Binary alloy on the close-packed bilayer, with V₁, V₁′, V₃ and W

The infinite close-packed bilayer consists of the integer points (x, y, z) with z = 0 or 1 and x − y ≡ z mod 3, with metric R² = x² + xy + y² + 2z². Each site has an occupation n = 0 or 1, and H = Σ V nᵢnⱼ + Σ W nᵢnⱼnₖ, counting each pair once, with couplings labelled by symmetry class. A solute atom has n = 1, and a host atom n = 0. W acts on every image of the equilateral triangle (0,0,0), (1,1,0), (1,0,1) (3 per site).

class | R² | example | pairs per site
1 | 3 | (0,0,0) to (1,1,0), Δz = 0 | 3
1′ | 3 | (0,0,0) to (1,0,1), Δz = ±1 | 3/2
3 | 9 | (0,0,0) to (3,0,0), Δz = 0 | 3

Bound the least energy per site E₀ at each concentration θ from 0 to 1, for (V₁, V₁′, V₃, W) = (12, 5, 1, 1), (8, −5, 4, −2), (10, 10, 1, 5), (10, 1, 1, −5) and (3, 1, −1, 1).

With spatial averages θ = ⟨n⟩, P = ⟨nᵢnⱼ⟩ and T = ⟨nᵢnⱼnₖ⟩, the energy per site is E = 3V₁P₁ + (3/2)V₁′P₁′ + 3V₃P₃ + 3WT. An inequality that holds in every state of a small cluster can be averaged over all the cluster's symmetry images. That makes it a linear constraint on these moments in any configuration, periodic or not. Below, a, b, c, … are the values on a cluster's sites, in order, and brackets give the classes of their pairs. Coexisting domains of two structures attain the chord between their points (θ, E). Kanamori's method proves a chord to be E₀ by writing E minus the chord as a sum of nonnegative terms.

For (12, 5, 1, 1), E = 36P₁ + (15/2)P₁′ + 3P₃ + 3T. A search of periodic cells suggests these structures, with moments (θ, P₁, P₁′, P₃, T):
I: the pure host; (0, 0, 0, 0, 0); E = 0
II: solute atoms only at (0,0,0), (0,2,1), with periods (2,2,0), (−2,4,0) (8-site cell); (1/4, 0, 0, 0, 0); E = 0
III: solute atoms only where x ≡ 0 mod 3 (6-site cell); (1/3, 0, 1/9, 1/3, 0); E = 11/6
IV: solute atoms only where x + y ≡ 0 mod 2 (4-site cell); (1/2, 1/6, 1/6, 1/6, 0); E = 31/4
V: host atoms only where x + y ≡ 0 mod 3 (6-site cell); (2/3, 1/3, 4/9, 2/3, 2/9); E = 18
VI: host atoms only at (0,0,0), (0,2,1), with periods (2,2,0), (−2,4,0) (8-site cell); (3/4, 1/2, 1/2, 1/2, 1/4); E = 24
VII: the pure solute; (1, 1, 1, 1, 1); E = 99/2

Chord I–II is exact, as E = 36P₁ + (15/2)P₁′ + 3P₃ + 3T ≥ 0.
On the regular tetrahedron a (2,−1,0), b (0,0,0), c (1,1,0), d (1,0,1) [ab, ac, bc in class 1; ad, bd, cd in 1′], the integer N = a+b+c+d has ⟨N⟩ = 4θ and ⟨N²⟩ = 4θ + 6P₁ + 6P₁′, so (N−1)(N−2) ≥ 0 gives L₁ = 1 − 4θ + 3P₁ + 3P₁′ ≥ 0.
On the rhombus a (2,−1,0), b (0,0,0), c (3,0,0), d (1,1,0) [ab, ac, ad, bd, cd in 1; bc in 3], N = a+b+c+d has ⟨N⟩ = 4θ and ⟨N²⟩ = 4θ + 10P₁ + 2P₃, so (N−1)(N−2) ≥ 0 gives L₂ = 1 − 4θ + 5P₁ + P₃ ≥ 0.
Chord II–III is exact, as E − (22θ − 11/2) = (5/2)L₁ + 3L₂ + (27/2)P₁ + 3T ≥ 0.
On (0,0,0), (1,1,0), (−1,2,0) [all pairs in class 1], (a+b+c−1)(a+b+c−2) ≥ 0 gives L₃ = 1 − 3θ + 3P₁ ≥ 0.
Chord III–IV is exact, as E − ((71/2)θ − 10) = (5/2)L₁ + 3L₂ + (9/2)L₃ + 3T ≥ 0.
On (0,0,0), (1,1,0), (1,0,1) [ab in 1; ac, bc in 1′; abc in T], L₄ = ⟨(1−a)(1−b)(1−c)⟩ = 1 − 3θ + P₁ + 2P₁′ − T ≥ 0.
On the sites of L₂, N = a+b+c+d has ⟨N⟩ = 4θ and ⟨N²⟩ = 4θ + 10P₁ + 2P₃, so (N−2)(N−3) ≥ 0 gives L₅ = 3 − 8θ + 5P₁ + P₃ ≥ 0.
On the regular tetrahedron a (2,−1,0), b (0,0,0), c (1,1,0), d (1,0,1) [ad, bd, cd in class 1′; abd, acd, bcd in T], L₆ = ⟨abcd + d(1−a)(1−b)(1−c)⟩ = θ − 3P₁′ + 3T ≥ 0.
Chord IV–V is exact, as E − ((123/2)θ − 23) = (7/2)L₃ + (21/2)L₄ + 3L₅ + (9/2)L₆ ≥ 0.
On (0,0,0), (1,1,0) [in class 1], L₇ = ⟨(1−a)(1−b)⟩ = 1 − 2θ + P₁ ≥ 0.
Chord V–VI is exact, as E − (72θ − 30) = (21/2)L₄ + 3L₅ + (9/2)L₆ + (21/2)L₇ ≥ 0.
On (0,0,0), (3,0,0) [in class 3], L₈ = ⟨(1−a)(1−b)⟩ = 1 − 2θ + P₃ ≥ 0.
On the sites of L₄, ⟨a(1−b)(1−c) + b(1−a)(1−c)⟩ = 2θ − 2P₁ − 2P₁′ + 2T, so L₉ = θ − P₁ − P₁′ + T ≥ 0.
Chord VI–VII is exact, as E − (102θ − 105/2) = (21/2)L₄ + 39L₇ + 3L₈ + (27/2)L₉ ≥ 0.

The formation energies E − (99/2)θ are −99/8 (II), −44/3 (III), −17 (IV), −15 (V) and −105/8 (VI). A linear program at fixed θ also bounds E₀, starting from the range that the one-site moment leaves each term alone (Fréchet's inequalities). The table gives its bound at the θ of II, III, IV, V and VI as larger clusters are admitted, and the worst gap there, relative to the 17/4 by which IV beats a random arrangement with the same θ, which has E = 12.

θ | 1/4 | 1/3 | 1/2 | 2/3 | 3/4 | gap
each term alone (Fréchet) | 0 | 0 | 0 | 31/2 | 24 | 182%
plus L on ≤ 3 sites | 0 | 0 | 29/4 | 31/2 | 24 | 59%
plus L on ≤ 4 sites | 0 | 11/6 | 31/4 | 18 | 24 | 0

For (8, −5, 4, −2), E = 24P₁ − (15/2)P₁′ + 12P₃ − 6T. The candidates are:
I: θ = 0, E = 0
VIII: solute atoms only at (0,0,0), (1,0,1), with periods (2,2,0), (−2,4,0) (8-site cell); (1/4, 0, 1/12, 0, 0); E = −5/8
IX: solute atoms only where x − y ≡ 0, 1 mod 9 (6-site cell); (1/3, 1/9, 2/9, 0, 1/9); E = 1/3
X: solute atoms only where x + y + z ≡ 0 mod 2 (4-site cell); (1/2, 1/6, 1/3, 1/6, 1/6); E = 5/2
XI: host atoms only where x − y ≡ 0, 1 mod 9 (6-site cell); (2/3, 4/9, 5/9, 1/3, 4/9); E = 47/6
XII: host atoms only at (0,0,0), (1,3,1), with periods (2,2,0), (−2,4,0) (8-site cell); (3/4, 1/2, 7/12, 1/2, 5/12); E = 89/8
VII: θ = 1, E = 45/2

On (0,0,0), (1,1,0), (1,0,1) [ab in class 1; abc in T], L₁₀ = ⟨ab(1−c)⟩ = P₁ − T ≥ 0.
Chord I–VIII is exact, as E + (5/2)θ = (5/2)L₆ + (27/2)L₁₀ + (21/2)P₁ + 12P₃ ≥ 0.
On the centred triangle a (0,0,0), b (3,0,0), c (1,1,0), d (0,3,0) [ac, bc, cd in 1; ab, ad, bd in 3], N = a+b+c+d has ⟨N⟩ = 4θ and ⟨N²⟩ = 4θ + 6P₁ + 6P₃, so (N−1)(N−2) ≥ 0 gives L₁₁ = 1 − 4θ + 3P₁ + 3P₃ ≥ 0.
Chord VIII–IX is exact, as E − ((23/2)θ − 7/2) = (5/2)L₆ + (27/2)L₁₀ + (7/2)L₁₁ + (3/2)P₃ ≥ 0.
On (0,0,0), (1,1,0), (1,0,1) [ac, bc in class 1′; abc in T], L₁₂ = ⟨c(1−a)(1−b)⟩ = θ − 2P₁′ + T ≥ 0.
Chord IX–X is exact, as E − (13θ − 4) = (3/2)L₆ + 12L₁₀ + 4L₁₁ + (3/2)L₁₂ ≥ 0.
On the sites of L₁₁, N = a+b+c+d has ⟨N⟩ = 4θ and ⟨N²⟩ = 4θ + 6P₁ + 6P₃, so (N−2)(N−3) ≥ 0 gives L₁₃ = 3 − 8θ + 3P₁ + 3P₃ ≥ 0.
On the regular tetrahedron a (2,−1,0), b (0,0,0), c (1,1,0), d (1,0,1) [ab, ac, bc in 1; ad, bd, cd in 1′; abd, acd, bcd in T], L₁₄ = ⟨abc(1−d) + (1−a)(1−b)(1−c)(1−d)⟩ = 1 − 4θ + 3P₁ + 3P₁′ − 3T ≥ 0.
Chord X–XI is exact, as E − (32θ − 27/2) = (15/2)L₁₀ + 6L₁₂ + 4L₁₃ + (3/2)L₁₄ ≥ 0.
Chord XI–XII is exact, as E − ((79/2)θ − 37/2) = (15/2)L₈ + (27/2)L₁₂ + (3/2)L₁₃ + (13/2)L₁₄ ≥ 0.
Chord XII–VII is exact, as E − ((91/2)θ − 23) = (9/2)L₇ + 12L₈ + (27/2)L₁₂ + (13/2)L₁₄ ≥ 0.
The formation energies E − (45/2)θ are −25/4 (VIII), −43/6 (IX), −35/4 (X), −43/6 (XI) and −23/4 (XII). At θ = 1/2 the linear program's bound, with Fréchet's inequalities always kept, drops from 5/2 to 5/4 without L₁₀ and 9/4 without L₁₂. No other single L matters there.

For (10, 10, 1, 5), E = 30P₁ + 15P₁′ + 3P₃ + 15T. The candidates are:
I: θ = 0, E = 0
II: θ = 1/4, E = 0
IV: θ = 1/2, E = 8
XIII: host atoms only where x − y ≡ 0, 4 mod 9 (6-site cell); (2/3, 4/9, 1/3, 1/3, 1/9); E = 21
VI: θ = 3/4, E = 111/4
VII: θ = 1, E = 63

Chord I–II is exact, as E = 30P₁ + 15P₁′ + 3P₃ + 15T ≥ 0.
Chord II–IV is exact, as E − (32θ − 8) = 5L₁ + 3L₂ + 15T ≥ 0.
On (0,0,0), (3,0,0), (0,3,0) [all pairs in class 3], (a+b+c−1)(a+b+c−2) ≥ 0 gives L₁₅ = 1 − 3θ + 3P₃ ≥ 0.
Chord IV–XIII is exact, as E − (78θ − 31) = 30L₄ + 15L₆ + L₁₅ ≥ 0.
Chord XIII–VI is exact, as E − (81θ − 33) = 30L₄ + 15L₆ + 3L₈ ≥ 0.
Chord VI–VII is exact, as E − (141θ − 78) = 30L₄ + 45L₇ + 3L₈ + 45L₉ ≥ 0.
The formation energies E − 63θ are −63/4 (II), −47/2 (IV), −21 (XIII) and −39/2 (VI).

For (10, 1, 1, −5), E = 30P₁ + (3/2)P₁′ + 3P₃ − 15T. The candidates are:
I: θ = 0, E = 0
II: θ = 1/4, E = 0
X: θ = 1/2, E = 7/2
XI: θ = 2/3, E = 17/2
XII: θ = 3/4, E = 89/8
VII: θ = 1, E = 39/2

Chord I–II is exact, as E = 15L₁₀ + 15P₁ + (3/2)P₁′ + 3P₃ ≥ 0.
Chord II–X is exact, as E − (14θ − 7/2) = 3L₂ + (27/2)L₁₀ + (1/2)L₁₄ ≥ 0.
Chord X–XI is exact, as E − (30θ − 23/2) = (27/2)L₁₂ + (1/2)L₁₃ + (19/2)L₁₄ + (1/2)L₁₅ ≥ 0.
Chord XI–XII is exact, as E − ((63/2)θ − 25/2) = (3/2)L₈ + (27/2)L₁₂ + (1/2)L₁₃ + (19/2)L₁₄ ≥ 0.
Chord XII–VII is exact, as E − ((67/2)θ − 14) = (3/2)L₇ + 3L₈ + (27/2)L₁₂ + (19/2)L₁₄ ≥ 0.
The formation energies E − (39/2)θ are −39/8 (II), −25/4 (X), −9/2 (XI) and −7/2 (XII). At θ = 1/2 the linear program's bound drops from 7/2 to 27/8 without L₁₄. No other single L matters there.

For (3, 1, −1, 1), E = 9P₁ + (3/2)P₁′ − 3P₃ + 3T. The candidates are:
I: θ = 0, E = 0
XIV: solute atoms only where 3x + z ≡ 0 mod 9 (6-site cell); (1/6, 0, 0, 1/6, 0); E = −1/2
III: θ = 1/3, E = −5/6
XV: solute atoms only where 3x + z ≡ 0, 4, 7 mod 9 (6-site cell); (1/2, 1/6, 2/9, 1/2, 1/18); E = 1/2
V: θ = 2/3, E = 7/3
XVI: host atoms only where 3x + z ≡ 0 mod 9 (6-site cell); (5/6, 2/3, 2/3, 5/6, 1/2); E = 6
VII: θ = 1, E = 21/2

On the sites of L₈, L₁₆ = ⟨a(1−b)⟩ = θ − P₃ ≥ 0.
Chord I–XIV is exact, as E + 3θ = 3L₁₆ + 9P₁ + (3/2)P₁′ + 3T ≥ 0.
On a (0,0,0), b (1,1,0), c (−1,2,0), d (0,3,0), e (1,0,1), f (−1,1,1), g (0,2,1), add these lines, whose means follow the arrows:
  2a − (b + c + e + f + g) → −3θ
  ab + ac + bc + ef + eg + fg → 6P₁
  3dg + ae + af + be + bg + cf + cg → 9P₁′
  −3ad → −3P₃
  bf + ce − 2ag → 0, in a further class 2, with R² = 6
  −(abe + acf + aef + bcg + bdg + beg + cdg + cfg) → −8T
Over 2⁷ states the least sum is −1, so L₁₇ = 1 − 3θ + 6P₁ + 9P₁′ − 3P₃ − 8T ≥ 0.
Chord XIV–III is exact, as E − (−2θ − 1/6) = (5/2)L₁₆ + (1/6)L₁₇ + 8P₁ + (13/3)T ≥ 0.
On the sites of L₁₇, add:
  a − 2(b + c + e + f + g) → −9θ
  ab + ac + bc + ef + eg + fg → 6P₁
  3dg + ae + af + be + bg + cf + cg → 9P₁′
  −3ad → −3P₃
  bf + ce − 2ag → 0, in class 2
Over 2⁷ states the least sum is −3, so L₁₈ = 1 − 3θ + 2P₁ + 3P₁′ − P₃ ≥ 0.
Chord III–XV is exact, as E − (8θ − 7/2) = 2L₃ + L₆ + (3/2)L₁₆ + (3/2)L₁₈ ≥ 0.
On the sites of L₁₇, add:
  −3(b + c + e + f + g) → −15θ
  ab + ac + bc + ef + eg + fg → 6P₁
  3dg + ae + af + be + bg + cf + cg → 9P₁′
  −3ad → −3P₃
  bf + ce − 2ag → 0, in class 2
Over 2⁷ states the least sum is −6, so L₁₉ = 2 − 5θ + 2P₁ + 3P₁′ − P₃ ≥ 0.
Chord XV–V is exact, as E − (11θ − 5) = 2L₃ + L₆ + (3/2)L₁₆ + (3/2)L₁₉ ≥ 0.
On the sites of L₁₇, add:
  4a + g − (e + f) → 3θ
  −(ab + ac) → −2P₁
  dg − (ae + af + be + cf) − 2(bg + cg) → −7P₁′
  −3ad → −3P₃
  bf + ce − 2ag → 0, in class 2
  abe + acf + aef + bcg + bdg + beg + cdg + cfg → 8T
Over 2⁷ states the least sum is −2, so L₂₀ = 2 + 3θ − 2P₁ − 7P₁′ − 3P₃ + 8T ≥ 0.
Chord V–XVI is exact, as E − (22θ − 37/3) = (11/3)L₄ + 7L₇ + (1/2)L₁₆ + (5/6)L₂₀ ≥ 0.
Chord XVI–VII is exact, as E − (27θ − 33/2) = (9/2)L₄ + 12L₇ + (15/2)L₉ + 3L₁₆ ≥ 0.
The formation energies E − (21/2)θ are −9/4 (XIV), −13/3 (III), −19/4 (XV), −14/3 (V) and −11/4 (XVI).

The searches whose results were kept took 1 s.